BH₃⁷⁺ as a rhombus: a two-sided bound from Temple's inequality, with the next level bounded by Sturmians

An electron moves around these fixed nuclei, with positions (x, y, z) in bohr:
  1: charge 5 at (0.004, 0, 0)
  2: charge 1 at (−0.274, 0, 0)
  3: charge 1 at (−0.135, 0.08, 0)
  4: charge 1 at (−0.135, −0.08, 0)
E is the ground-state energy. In atomic units, without the constant repulsion between the nuclei, H = −∇²/2 + V, where V is the sum over the nuclei of −(charge)/(distance from the nucleus). Write Δ for ∇².
A variational calculation with many Gaussians gives E ≈ −24.992 (computed). It guides the search, but the proof does not rely on it. The task is to bound E from both sides, without a basis set. Proved bounds are rounded outwards at each step, and the window comes from the printed bounds.

Let E₁ be the next level among states that are even in y and z, as the lowest one is. On these states (H − E)(H − E₁) ≥ 0, as no level lies between. For a trial state with mean ⟨H⟩ < E₁ and variance σ² = ⟨H²⟩ − ⟨H⟩², that gives
  ⟨H⟩ − σ²/(E₁ − ⟨H⟩) ≤ E ≤ ⟨H⟩ (Temple's inequality).
E₁ may be replaced by a proved lower bound that is still above ⟨H⟩, but not by a variational estimate, which is too high. So first bound E₁ from below.

Let T = (k² − ∇²)/2. By the Birman–Schwinger principle, H has as many levels below −k²/2 as −kT⁻¹V has eigenvalues above k. For one nucleus of charge Z, that operator's eigenvalues are Z/n, and its eigenfunctions are the Sturmians of shell n, which are hydrogen-like orbitals that all have the exponent k. Keep the shells n ≤ N on each nucleus, and raise its other eigenvalues to Z/(N + 1). In the inner product ⟨f|T|g⟩, that gives
  −kT⁻¹V ≤ C + F,
where the number C is the sum of Z/(N + 1) over the nuclei, and F is the sum of Z(1/n − 1/(N + 1)) times the projection on each shell that is kept. F has finite rank, so its eigenvalues are those of a small matrix of the Sturmians' overlaps. These are polynomials times exponentials, such as (1 + kR) exp(−kR) for two 1s Sturmians a distance R apart. If C plus F's second largest eigenvalue on these states is at most k, then E₁ ≥ −k²/2. Each step tries one more shell on each group of nuclei, up to N = 3, and keeps the best if it gains enough. Here are the smallest such k, rounded up, as shells are added, where N is listed for the groups of nuclei {1}, {2} and {3, 4}:
  N | size of the matrix | C | k | F's two largest eigenvalues | −k²/2, rounded down
  1, 1, 1 | 3 | 4.000 | 4.34 | 3.552, 0.334 | −9.5
One more step, not shown, raises the bound by less than 5% of its distance from the computed E, so it is not kept. At k = 4.34, the condition was verified in interval arithmetic, which proves E₁ ≥ −9.5.

Terms that are alike share a coefficient, and are written as sums:
  Σ is over all the nuclei
  Σ_A is over nucleus 1
  Σ_B is over nucleus 2
  Σ_C is over nuclei 3 and 4
  Σ_K is over the pairs (1, 3) and (1, 4), 0.16 apart
  Σ_L is over the pairs (2, 3) and (2, 4), 0.16 apart
  Σ_M is over the pair (3, 4), 0.16 apart
Inside a sum, a is the electron's distance from the first nucleus and b from the second. So |∇a| = 1 and Δa = 2/a, and c = ∇a·∇b is the cosine of the angle between the directions to the two nuclei. Also r² = x² + y² + z².

Now take ψ = P, with P a combination of Slater-like functions, so that Hψ = VP − ΔP/2. The variance is the mean square of Hψ/ψ − ⟨H⟩, the deviation of the local energy. The tables of regions show where that is large, but do not steer the search. Each round scans a fixed list of functions, with exponents and constants sized from the variational calculation, skipping any that are nearly combinations of those in use. Of the candidates that do not raise ⟨H⟩ too far, it keeps the one that gives the least σ². The others shown are sampled afterwards, favouring a low σ² or ⟨H⟩ but leaving out near-ties with the one kept. These rounds are only computed, and the last state is then treated rigorously.

Using the computed E, draw an exponent at random near 0.9√(−2E), and round it. Start with equal orbitals on all the nuclei, P = Σ(exp(−6.2a)).
Then ⟨H⟩ ≈ −22.7 and σ² ≈ 180. Temple's correction is about 180/13 ≈ 14.

Round 1. The variance comes from these regions:
  region | probability | share of σ² | mean deviation there
  within 0.05 of nucleus 1 | 1% | 20% | −60
  within 0.05 of nucleus 2 | 1% | 20% | 50
  within 0.05 of nucleus 3 or 4 | 2% | 27% | 33
  in between | 76% | 33% | −1
  over 0.3 from every nucleus | 20% | under 0.5% | 0.3
Some of the candidates have these Laplacians:
  f = Σ_K(exp(−6.2a)/(0.5 + b)), Δf = Σ_K((−12.4/(a(0.5 + b)) + 38.44/(0.5 + b) − 2/(b(0.5 + b)²) + 12.4c/(0.5 + b)² + 2/(0.5 + b)³) exp(−6.2a)).
  f = Σ_A(exp(−6.2a)), Δf = Σ_A((38.44 − 12.4/a) exp(−6.2a)).
  f = x² exp(−10√(0.1 + r²)), Δf = (2 + 100r²x²/(0.1 + r²) + 10r²x²/((0.1 + r²)√(0.1 + r²)) − 70x²/√(0.1 + r²)) exp(−10√(0.1 + r²)).
  f = Σ_L((a + b)² exp(−3.1a − 3.1b)), Δf = Σ_L((4(a + b)/a − 6.2(a + b)²/a + 4(a + b)/b − 6.2(a + b)²/b + 4(1 + c) − 24.8(1 + c)(a + b) + 19.22(1 + c)(a + b)²) exp(−3.1a − 3.1b)).
  f = Σ_K(exp(−4.96a − 1.24b)), Δf = Σ_K((−9.92/a − 2.48/b + 1.5376(17 + 8c)) exp(−4.96a − 1.24b)).
With the coefficients that minimize σ² for each of the 90 candidates, the results include:
  function | its coefficient | ⟨H⟩ | σ²
  Σ_K(exp(−6.2a)/(0.5 + b)) | 2.1 | −24.89 | 22.1
  Σ_A(exp(−6.2a)) | 6.3 | −24.83 | 13.6
  x² exp(−10√(0.1 + r²)) | no gain (meaning under about 1%)
  Σ_L((a + b)² exp(−3.1a − 3.1b)) | 5.3 | −18.93 | 108
  Σ_K(exp(−4.96a − 1.24b)) | 11 | −24.88 | 3.83
Keep Σ_K(exp(−4.96a − 1.24b)). Rounded, P = Σ(exp(−6.2a)) + 10 Σ_K(exp(−4.96a − 1.24b)).
Then ⟨H⟩ ≈ −24.89 and σ² ≈ 3.8. Temple's correction is about 3.8/15 ≈ 0.25.

Round 2. The variance comes from these regions:
  region | probability | share of σ² | mean deviation there
  within 0.05 of nucleus 1 | 2% | 21% | −5
  within 0.05 of nucleus 2 | under 0.5% | 2% | −5
  within 0.05 of nucleus 3 or 4 | 1% | 3% | −0.6
  in between | 76% | 45% | −0.5
  over 0.3 from every nucleus | 21% | 29% | 2.3
Some of the candidates have these Laplacians:
  f = Σ_L((b² − a²) exp(−10b)), Δf = Σ_L((20a²/b − 60b − 100a² + 40ac + 100b²) exp(−10b)).
  f = Σ_L(a² exp(−6.2b)), Δf = Σ_L((6 − 12.4a²/b + 38.44a² − 24.8ac) exp(−6.2b)).
  f = Σ_A(a exp(−6.2a)), Δf = Σ_A((2/a − 24.8 + 38.44a) exp(−6.2a)).
  f = Σ_K((b − a) exp(−6.2b)), Δf = Σ_K((−2/a + 2/b − 12.4(b − a)/b + 12.4(c − 1) + 38.44(b − a)) exp(−6.2b)).
With the coefficients that minimize σ² for each of the 89 candidates, the results include:
  function | its coefficient | ⟨H⟩ | σ²
  Σ_L((b² − a²) exp(−10b)) | 6.9 | −24.883 | 3.38
  Σ_L(a² exp(−6.2b)) | −8.6 | −24.978 | 0.716
  Σ_A(a exp(−6.2a)) | −4.8 | −24.961 | 1.76
  Σ_K((b − a) exp(−6.2b)) | no gain
Keep Σ_L(a² exp(−6.2b)). Rounded, P = Σ(exp(−6.2a)) + 10 Σ_K(exp(−4.96a − 1.24b)) − 9 Σ_L(a² exp(−6.2b)).
Then ⟨H⟩ ≈ −24.976 and σ² ≈ 0.73. Temple's correction is about 0.73/15 ≈ 0.049.

Round 3. The variance comes from these regions:
  region | probability | share of σ² | mean deviation there
  within 0.05 of nucleus 1 | 2% | 12% | −0.7
  within 0.05 of nucleus 2 | under 0.5% | 3% | −1.4
  within 0.05 of nucleus 3 or 4 | 2% | 1% | −0.1
  in between | 80% | 48% | 0.1
  over 0.3 from every nucleus | 16% | 36% | −0.2
Some of the candidates have these Laplacians:
  f = Σ_K((a² − b²) exp(−20a)), Δf = Σ_K((−120a + 40b²/a + 400a² − 400b² + 80bc) exp(−20a)).
  f = Σ_C(a³ exp(−6.2a)), Δf = Σ_C((12a − 49.6a² + 38.44a³) exp(−6.2a)).
  f = x exp(−10√(0.05 + r²)), Δf = (100r²x/(0.05 + r²) + 10r²x/((0.05 + r²)√(0.05 + r²)) − 50x/√(0.05 + r²)) exp(−10√(0.05 + r²)).
  f = Σ_B(a³ exp(−6.2a)), Δf = Σ_B((12a − 49.6a² + 38.44a³) exp(−6.2a)).
With the coefficients that minimize σ² for each of the 88 candidates, the results include:
  function | its coefficient | ⟨H⟩ | σ²
  Σ_K((a² − b²) exp(−20a)) | −2.5 | −24.980 | 0.596
  Σ_C(a³ exp(−6.2a)) | 5.5 | −24.984 | 0.523
  x exp(−10√(0.05 + r²)) | −13 | −24.982 | 0.605
  Σ_B(a³ exp(−6.2a)) | 12 | −24.984 | 0.468
Keep Σ_B(a³ exp(−6.2a)). Rounded, P = Σ(exp(−6.2a)) + 10 Σ_K(exp(−4.96a − 1.24b)) − 11 Σ_L(a² exp(−6.2b)) + 12 Σ_B(a³ exp(−6.2a)).
Then ⟨H⟩ ≈ −24.985 and σ² ≈ 0.47. Temple's correction is about 0.47/15 ≈ 0.031.

Round 4. The variance comes from these regions:
  region | probability | share of σ² | mean deviation there
  within 0.05 of nucleus 1 | 2% | 12% | −0.2
  within 0.05 of nucleus 2 | under 0.5% | 4% | −0.9
  within 0.05 of nucleus 3 or 4 | 2% | 3% | −0.3
  in between | 79% | 62% | within ±0.05
  over 0.3 from every nucleus | 17% | 19% | within ±0.05
Some of the candidates have these Laplacians:
  f = Σ_L(b² exp(−6.2a)), Δf = Σ_L((6 − 12.4b²/a + 38.44b² − 24.8bc) exp(−6.2a)).
  f = y² exp(−10√(0.05 + r²)), Δf = (2 + 100r²y²/(0.05 + r²) + 10r²y²/((0.05 + r²)√(0.05 + r²)) − 70y²/√(0.05 + r²)) exp(−10√(0.05 + r²)).
  f = Σ_L(exp(−6.2a − 3.1b)), Δf = Σ_L((−12.4/a − 6.2/b + 9.61(5 + 4c)) exp(−6.2a − 3.1b)).
  f = Σ_K((a + b)² exp(−3.1a − 3.1b)), Δf = Σ_K((4(a + b)/a − 6.2(a + b)²/a + 4(a + b)/b − 6.2(a + b)²/b + 4(1 + c) − 24.8(1 + c)(a + b) + 19.22(1 + c)(a + b)²) exp(−3.1a − 3.1b)).
  f = Σ_L((a − b)² exp(−3.1a − 3.1b)), Δf = Σ_L((4(a − b)/a − 6.2(a − b)²/a − 4(a − b)/b − 6.2(a − b)²/b + 4(1 − c) + 19.22(1 + c)(a − b)²) exp(−3.1a − 3.1b)).
With the coefficients that minimize σ² for each of the 87 candidates, the results include:
  function | its coefficient | ⟨H⟩ | σ²
  Σ_L(b² exp(−6.2a)) | −1.8 | −24.987 | 0.346
  y² exp(−10√(0.05 + r²)) | 27 | −24.985 | 0.429
  Σ_L(exp(−6.2a − 3.1b)) | 0.067 | −24.985 | 0.461
  Σ_K((a + b)² exp(−3.1a − 3.1b)) | −0.44 | −24.985 | 0.442
  x exp(−10√(0.05 + r²)) | −11 | −24.986 | 0.392
  Σ_L((a − b)² exp(−3.1a − 3.1b)) | −1.2 | −24.985 | 0.451
Keep Σ_L(b² exp(−6.2a)). Rounded, P = Σ(exp(−6.2a)) + 10 Σ_K(exp(−4.96a − 1.24b)) − 10.5 Σ_L(a² exp(−6.2b)) + 16 Σ_B(a³ exp(−6.2a)) − 2 Σ_L(b² exp(−6.2a)).
Then ⟨H⟩ ≈ −24.987 and σ² ≈ 0.35. Temple's correction is about 0.35/15 ≈ 0.023.

Round 5. The variance comes from these regions:
  region | probability | share of σ² | mean deviation there
  within 0.05 of nucleus 1 | 2% | 19% | −0.4
  within 0.05 of nucleus 2 | under 0.5% | 5% | −1.8
  within 0.05 of nucleus 3 or 4 | 2% | 3% | within ±0.05
  in between | 80% | 49% | 0.02
  over 0.3 from every nucleus | 16% | 24% | within ±0.05
Some of the candidates have these Laplacians:
  f = x exp(−10√(0.1 + r²)), Δf = (100r²x/(0.1 + r²) + 10r²x/((0.1 + r²)√(0.1 + r²)) − 50x/√(0.1 + r²)) exp(−10√(0.1 + r²)).
  f = Σ_M(exp(−3.1a − 3.1b)), Δf = Σ_M((−6.2/a − 6.2/b + 19.22(1 + c)) exp(−3.1a − 3.1b)).
  f = x exp(−6.2√(0.1 + r²))/(0.1 + r²), Δf = (−31x/((0.1 + r²)√(0.1 + r²)) − 10x/(0.1 + r²)² + 38.44r²x/(0.1 + r²)² + 31r²x/((0.1 + r²)²√(0.1 + r²)) + 8r²x/(0.1 + r²)³) exp(−6.2√(0.1 + r²)).
  f = Σ_K(exp(−1.24a − 4.96b)), Δf = Σ_K((−2.48/a − 9.92/b + 1.5376(17 + 8c)) exp(−1.24a − 4.96b)).
With the coefficients that minimize σ² for each of the 86 candidates, the results include:
  function | its coefficient | ⟨H⟩ | σ²
  x exp(−10√(0.1 + r²)) | −21 | −24.989 | 0.277
  Σ_M(exp(−3.1a − 3.1b)) | −0.13 | −24.987 | 0.340
  Σ_K((a² − b²) exp(−20a)) | −2.1 | −24.987 | 0.262
  x exp(−6.2√(0.1 + r²))/(0.1 + r²) | −0.72 | −24.989 | 0.278
  Σ_K(exp(−1.24a − 4.96b)) | −0.084 | −24.987 | 0.339
Keep Σ_K((a² − b²) exp(−20a)). Rounded, P = Σ(exp(−6.2a)) + 9.4 Σ_K(exp(−4.96a − 1.24b)) − 9.5 Σ_L(a² exp(−6.2b)) + 15 Σ_B(a³ exp(−6.2a)) − 2 Σ_L(b² exp(−6.2a)) − 2 Σ_K((a² − b²) exp(−20a)).
Then ⟨H⟩ ≈ −24.987 and σ² ≈ 0.26. Temple's correction is about 0.26/15 ≈ 0.017.

Round 6. The variance comes from these regions:
  region | probability | share of σ² | mean deviation there
  within 0.05 of nucleus 1 | 2% | 3% | 0.2
  within 0.05 of nucleus 2 | under 0.5% | 3% | −0.9
  within 0.05 of nucleus 3 or 4 | 2% | 9% | 0.4
  in between | 79% | 57% | −0.03
  over 0.3 from every nucleus | 17% | 28% | 0.1
Some of the candidates have these Laplacians:
  f = Σ_A(a³ exp(−6.2a)), Δf = Σ_A((12a − 49.6a² + 38.44a³) exp(−6.2a)).
  f = Σ_C(a exp(−10a)), Δf = Σ_C((2/a − 40 + 100a) exp(−10a)).
  f = Σ_M(ab exp(−10a − 10b)), Δf = Σ_M((2a/b + 2b/a − 20a(2 + c) − 20b(2 + c) + 2c + 200ab(1 + c)) exp(−10a − 10b)).
With the coefficients that minimize σ² for each of the 85 candidates, the results include:
  function | its coefficient | ⟨H⟩ | σ²
  x exp(−6.2√(0.1 + r²))/(0.1 + r²) | −0.76 | −24.9898 | 0.183
  Σ_A(a³ exp(−6.2a)) | 1.7 | −24.9875 | 0.260
  Σ_C(a exp(−10a)) | 0.60 | −24.9876 | 0.233
  Σ_M(ab exp(−10a − 10b)) | 27 | −24.9877 | 0.214
Keep x exp(−6.2√(0.1 + r²))/(0.1 + r²). Rounded, P = Σ(exp(−6.2a)) + 9.6 Σ_K(exp(−4.96a − 1.24b)) − 9 Σ_L(a² exp(−6.2b)) + 14 Σ_B(a³ exp(−6.2a)) − 2 Σ_L(b² exp(−6.2a)) − 2 Σ_K((a² − b²) exp(−20a)) − 0.8x exp(−6.2√(0.1 + r²))/(0.1 + r²).
Then ⟨H⟩ ≈ −24.990 and σ² ≈ 0.19. Temple's correction is about 0.19/15 ≈ 0.013.
One more round finds a smaller σ², but it is below the search's preset floor on σ², so that state is not kept, and the search stops.

For the last state kept, integration with interval arithmetic on boxes, with separate bounds at the nuclei and far away, gives −24.9908 ≤ ⟨H⟩ ≤ −24.9887 and σ² ≤ 0.188. Temple's correction is at most 0.188/15.4 ≤ 0.0123, which proves −25.0031 ≤ E ≤ −24.9887, a window of 0.014.